Blume–Emery–Griffiths model on the Shastry–Sutherland lattice, with J₁, J₂, J₄, K₁ and D

The infinite Shastry–Sutherland lattice has sites (1,−2), (−2,−1), (2,1), (−1,2), repeated with periods (6,0) and (0,6), with metric R² = x² + y². Each site has a spin S = 0 or ±1, and H = Σ J SᵢSⱼ + Σ K Sᵢ²Sⱼ² + Σ D Sᵢ², counting each pair once, with couplings labelled by symmetry class.

class | R² | example | pairs per site
1 | 8 | (4,−1) to (2,1) | 1/2
2 | 10 | (2,1) to (−1,2) | 2
4 | 32 | (1,−2) to (5,2) | 1/2

Bound the ground-state energy per site, E₀, for (J₁, J₂, J₄, K₁, D) = (8, 2, −1, 5, 1), (3, −2, −1, 1, 2), (−6, −3, 6, 2, 2), (3, 1, 1, 2, 2), (10, 9, 4, 8, 6), (3, 1, −1, −3, 1) and (4, 1, 1, −2, 1).

With spatial averages Q = ⟨S²⟩, C = ⟨SᵢSⱼ⟩ and X = ⟨Sᵢ²Sⱼ²⟩, the energy per site is E = (1/2)J₁C₁ + 2J₂C₂ + (1/2)J₄C₄ + (1/2)K₁X₁ + DQ. An inequality that holds in every state of a small cluster can be averaged over all the cluster's symmetry images. That makes it a linear constraint on these moments in any configuration, periodic or not. Below, a, b, c, … are the values on a cluster's sites, in order, and brackets give the classes of their pairs. Each step adds a constraint that the last optimum violates, and minimizes E again. The steps were picked from a wider search, with the final certificate known.

For (8, 2, −1, 5, 1), E = Q + 4C₁ + 4C₂ − (1/2)C₄ + (5/2)X₁. Term by term, E ≥ −17/2 at the moments (Q, C₁, C₂, C₄, X₁) = (0, −1, −1, 1, 0).
On the pair a (1,−2), b (5,2) [in class 4], the integer N = a−b has ⟨N⟩ = 0 and ⟨N²⟩ = 2Q − 2C₄, so N(N−1) ≥ 0 gives L₁ = Q − C₄ ≥ 0. It was −1 at the last optimum; now linear programming gives E ≥ −8 at (0, −1, −1, 0, 0).
On (4,−1), (2,1) [in class 1], ab + a²b² ≥ 0 in all 3² states, so L₂ = C₁ + X₁ ≥ 0. It was −1; now E ≥ −11/2 at (0, −1, −1, 0, 1).
On (2,1), (−1,2) [in class 2], b² + ab ≥ 0 in all 3² states, so L₃ = Q + C₂ ≥ 0. It was −1; now E ≥ −5 at (1, −1, −1, 1, 1).
On the triangle a (2,1), b (−1,2), c (1,4) [bc in class 1; ab, ac in 2], 2a² + 2ab + 2ac + bc + b²c² ≥ 0 in all 3³ states, so L₄ = 2Q + C₁ + 4C₂ + X₁ ≥ 0. It was −2; now E ≥ −3 at (1, −1, −1/2, 1, 1).
On the sites of L₄, b² + c² + ab + ac + bc − b²c² ≥ 0 in all 3³ states, so L₅ = 2Q + C₁ + 2C₂ − X₁ ≥ 0. It was −1; now E ≥ −9/4 at (1, −1/2, −1/2, 1, 1/2).
On the sites of L₂, −a² − b² + a²b² ≥ −1 in all 3² states, so L₆ = 1 − 2Q + X₁ ≥ 0. It was −1/2; now E ≥ −3/2 at (2/3, −1/3, −1/3, 2/3, 1/3).
The certificate is E + 3/2 = (1/2)L₁ + (9/4)L₂ + (1/4)L₄ + (3/2)L₅ + (3/2)L₆, in which no term is negative. From above, a search of periodic cells suggests S = −1 where y ≡ 1, 5 mod 9; S = +1 for 2, 7; otherwise S = 0 (12-site cell). Per cell SᵢSⱼ sums to −2 over 6, −8 over 24 and 4 over 6 pairs, which matches the optimum, so E₀ = −3/2.
Relative to the ordering energy (a uniformly random configuration’s energy minus this one’s), 16/9 + 3/2 = 59/18, the gap went 214%, 198%, 122%, 107%, 46%, 23%, 0, and dropping one constraint reopens it to 5.1% (L₁), 69% (L₂), 7.6% (L₄), 46% (L₅) or 23% (L₆). For general couplings the multipliers are −J₄/2 on L₁, (4J₁ − 8J₂ + J₄ + 2K₁ + 2D)/12 on L₂, (4J₂ + J₄ + 2K₁ + 2D − 2J₁)/12 on L₄, (2J₁ + 2J₂ − J₄ − 2K₁ − 2D)/6 on L₅ and (J₁ + 4J₂ − 2J₄ − K₁ − 4D)/6 on L₆. Varying J₂ alone, the proof holds for 5/4 ≤ J₂ ≤ 43/8. Below 5/4 the structure is beaten by S = −1 where y ≡ 0, 3 mod 4; otherwise S = +1 (8-site cell), with moments (1, −1, 0, 1, 1). Above 43/8 it is beaten by S = −1 where x ≡ 1 mod 2; otherwise S = +1 (4-site cell), with moments (1, 1, −1, 1, 1).

For (3, −2, −1, 1, 2), E = 2Q + (3/2)C₁ − 4C₂ − (1/2)C₄ + (1/2)X₁. With L₁ to L₆, E ≥ −5 at (0, −1, 1, 0, 1).
On the sites of L₃, (a−b)(a−b−1) ≥ 0 gives L₇ = Q − C₂ ≥ 0. It was −1; now E ≥ −7/2 at (1, −1, 1, 1, 1).
On the sites of L₄, (b+c−2a)(b+c−2a−1) ≥ 0 gives L₈ = 3Q + C₁ − 4C₂ ≥ 0. It was −2; now E ≥ −3/2 at (1, −1, 1/2, 1, 1).
On the sites of L₄, b² + c² − ab − ac + bc − b²c² ≥ 0 in all 3³ states, so L₉ = 2Q + C₁ − 2C₂ − X₁ ≥ 0. It was −1; now E ≥ −9/10 at (3/5, −1/5, 2/5, 3/5, 1/5).
On the sites of L₄, 2a² − 2ab − 2ac + bc + b²c² ≥ 0 in all 3³ states, so L₁₀ = 2Q + C₁ − 4C₂ + X₁ ≥ 0. It was −2/5; now E ≥ −2/3 at (2/3, −1/3, 1/3, 2/3, 1/3).
The certificate is E + 2/3 = (1/2)L₁ + (1/12)L₂ + (2/3)L₆ + (5/6)L₉ + (7/12)L₁₀. Take S = −1 where y ≡ 1, 4, 5, 8 mod 18; S = +1 for 10, 13, 14, 17; otherwise S = 0 (12-site cell). Per cell SᵢSⱼ sums to −2 over 6, 8 over 24 and 4 over 6 pairs, which matches the optimum, so E₀ = −2/3.
Relative to the ordering energy, 14/9 + 2/3 = 20/9, the gap went 195%, 128%, 38%, 11%, 0, and dropping one constraint reopens it to 7.5% (L₁), 3.8% (L₂), 15% (L₆), 38% (L₉) or 11% (L₁₀). As X₁ = 1/3 + (1/3)L₂ − (1/3)L₆ − (2/3)L₉ + (1/3)L₁₀, any configuration within ε of E₀ has 1/3 − (4/5)ε ≤ X₁ ≤ 1/3 + 4ε.

For (−6, −3, 6, 2, 2), E = 2Q − 3C₁ − 6C₂ + 3C₄ + X₁. With L₁ to L₁₀, E ≥ −9 at (1, 1, 1, −1, 1).
On (1,−2), (2,1), (5,2) [ab, bc in 2; ac in 4], (a−2b+c)(a−2b+c−1) ≥ 0 gives L₁₁ = 3Q − 4C₂ + C₄ ≥ 0. It was −2; now E ≥ −6 at (1, 1, 1/2, −1, 1).
On the sites of L₁₁, −ab + ac − bc ≥ −1 in all 3³ states, so L₁₂ = 1 − 2C₂ + C₄ ≥ 0. It was −1; now E ≥ −16/3 at (1/3, 1, 0, −1, 0).
On the sites of L₂, (a−b)(a−b−1) ≥ 0 gives L₁₃ = Q − C₁ ≥ 0. It was −2/3; now E ≥ −7/2 at (1/2, 1/2, 1/4, −1/2, 0).
On the sites of L₂, −ab + a²b² ≥ 0 in all 3² states, so L₁₄ = −C₁ + X₁ ≥ 0. It was −1/2; now E ≥ −3 at (1/3, 1/3, 0, −1, 1/3).
The certificate is E + 3 = 3L₁₂ + 2L₁₃ + L₁₄. Take S = −1 everywhere. Per cell SᵢSⱼ sums to 2 over 2, 8 over 8 and 2 over 2 pairs, and the moments are (1, 1, 1, 1, 1), so E₀ = −3.
Relative to the ordering energy, 16/9 + 3 = 43/9, the gap went 126%, 63%, 49%, 10%, 0, and dropping one constraint reopens it to 63% (L₁₂), 28% (L₁₃) or 10% (L₁₄).

For (3, 1, 1, 2, 2), E = 2Q + (3/2)C₁ + 2C₂ + (1/2)C₄ + X₁. With L₁ to L₁₄, E ≥ −7/20 at (1/5, −1/10, −1/10, −1, 1/10).
On the sites of L₁, a² + b² + 2ab ≥ 0 in all 3² states, so L₁₅ = Q + C₄ ≥ 0. It was −4/5; now E ≥ 0 at (0, 0, 0, 0, 0).
The certificate is E = (7/8)L₂ + (3/8)L₄ + (1/4)L₅ + (1/2)L₁₅ + (1/4)Q. Take S = 0 everywhere. Per cell SᵢSⱼ sums to 0 over 2, 0 over 8 and 0 over 2 pairs, which matches the optimum, so E₀ = 0.
Relative to the ordering energy, 16/9, the gap went 20%, 0, and dropping one constraint reopens it to 42% (L₂), 14% (L₄), 9.4% (L₅) or 20% (L₁₅). For general couplings the multipliers are (3J₁ − 4J₂ + K₁)/8 on L₂, (4J₂ + K₁ − J₁)/8 on L₄, (J₁ − K₁)/4 on L₅, J₄/2 on L₁₅ and (K₁ + 4D − J₁ − 4J₂ − 2J₄)/4 on Q. Varying K₁ alone, the proof holds for 1 ≤ K₁ ≤ 3.

For (10, 9, 4, 8, 6), E = 6Q + 5C₁ + 18C₂ + 2C₄ + 4X₁. With L₁ to L₁₅, E ≥ −5 at (1, 1, −1, −1, 1).
On the sites of L₁₁, ab + ac + bc ≥ −1 in all 3³ states, so L₁₆ = 1 + 2C₂ + C₄ ≥ 0. It was −2; now E ≥ −3 at (2/3, −1/3, −1/3, −1/3, 1/3).
On the rhombus a (1,−2), b (4,−1), c (2,1), d (5,2), add these lines, whose means follow the arrows:
  2(b² + c²) + a² + d² → 6Q
  4bc → 4C₁
  3(ab + ac + bd + cd) → 12C₂
  2ad → 2C₄
Over 3⁴ states the least sum is 0, so L₁₇ = 3Q + 2C₁ + 6C₂ + C₄ ≥ 0. It was −1; now E ≥ −3/2 at (1/2, 0, −1/4, 0, 0).
The certificate is E + 3/2 = (3/2)L₄ + (3/2)L₆ + (1/2)L₁₄ + 2L₁₇ + (1/2)X₁. Take S = −1 where x ≡ 1 mod 6; S = +1 for 4; otherwise S = 0 (4-site cell). Per cell SᵢSⱼ sums to 0 over 2, −2 over 8 and 0 over 2 pairs, which matches the optimum, so E₀ = −3/2.
Relative to the ordering energy, 52/9 + 3/2 = 131/18, the gap went 48%, 21%, 0, and dropping one constraint reopens it to 6.9% (L₄), 21% (L₆), 3.4% (L₁₄) or 21% (L₁₇). As C₄ = −(3/2)L₄ + (1/2)L₁₄ + L₁₇ + X₁, any configuration within ε of E₀ has −ε ≤ C₄ ≤ 2ε.

For (3, 1, −1, −3, 1), E = Q + (3/2)C₁ + 2C₂ − (1/2)C₄ − (3/2)X₁. With L₁ to L₁₇, E ≥ −5/2 at (1, −1, 0, 1, 1).
The certificate is E + 5/2 = L₅ + (1 − Q) + (1/2)(1 + C₁) + (1/2)(1 − C₄) + (1/2)(1 − X₁). Take S = −1 where y ≡ 0, 3 mod 4; otherwise S = +1 (8-site cell). Per cell SᵢSⱼ sums to −4 over 4, 0 over 16 and 4 over 4 pairs, which matches the optimum, so E₀ = −5/2.
Relative to the ordering energy, 5/2, dropping one constraint reopens the gap to 27% (L₅). The simpler choice of S = −1 where x ≡ 1 mod 2; otherwise S = +1 (4-site cell) has moments (1, 1, −1, 1, 1), so the certificate's nonzero term is 1 + C₁ = 2, and it lies (1/2)·2 = 1 above the lower bound.

For (4, 1, 1, −2, 1), E = Q + 2C₁ + 2C₂ + (1/2)C₄ − X₁. With L₁ to L₁₇, E ≥ −5/2 at (1, −1, 0, −1, 1).
The certificate is E + 5/2 = (1/3)L₁₇ + (4/3)(1 + C₁) + (1/6)(1 + C₄) + (1 − X₁). Take S = −1 where x ≡ 1 mod 3; otherwise S = +1 (4-site cell). Per cell SᵢSⱼ sums to −2 over 2, 0 over 8 and −2 over 2 pairs, which matches the optimum, so E₀ = −5/2.
For general couplings the multipliers are (D − J₂)/3 on L₉, (2J₂ + D)/9 on L₁₇, (9J₁ − 2J₂ − 10D)/18 on (1 + C₁), (9J₄ − 4J₂ − 2D)/18 on (1 + C₄) and (2J₂ − 3K₁ − 2D)/6 on (1 − X₁). Varying J₄ alone, the proof holds for J₄ ≥ 2/3.

The searches whose results were kept took 0.3 s.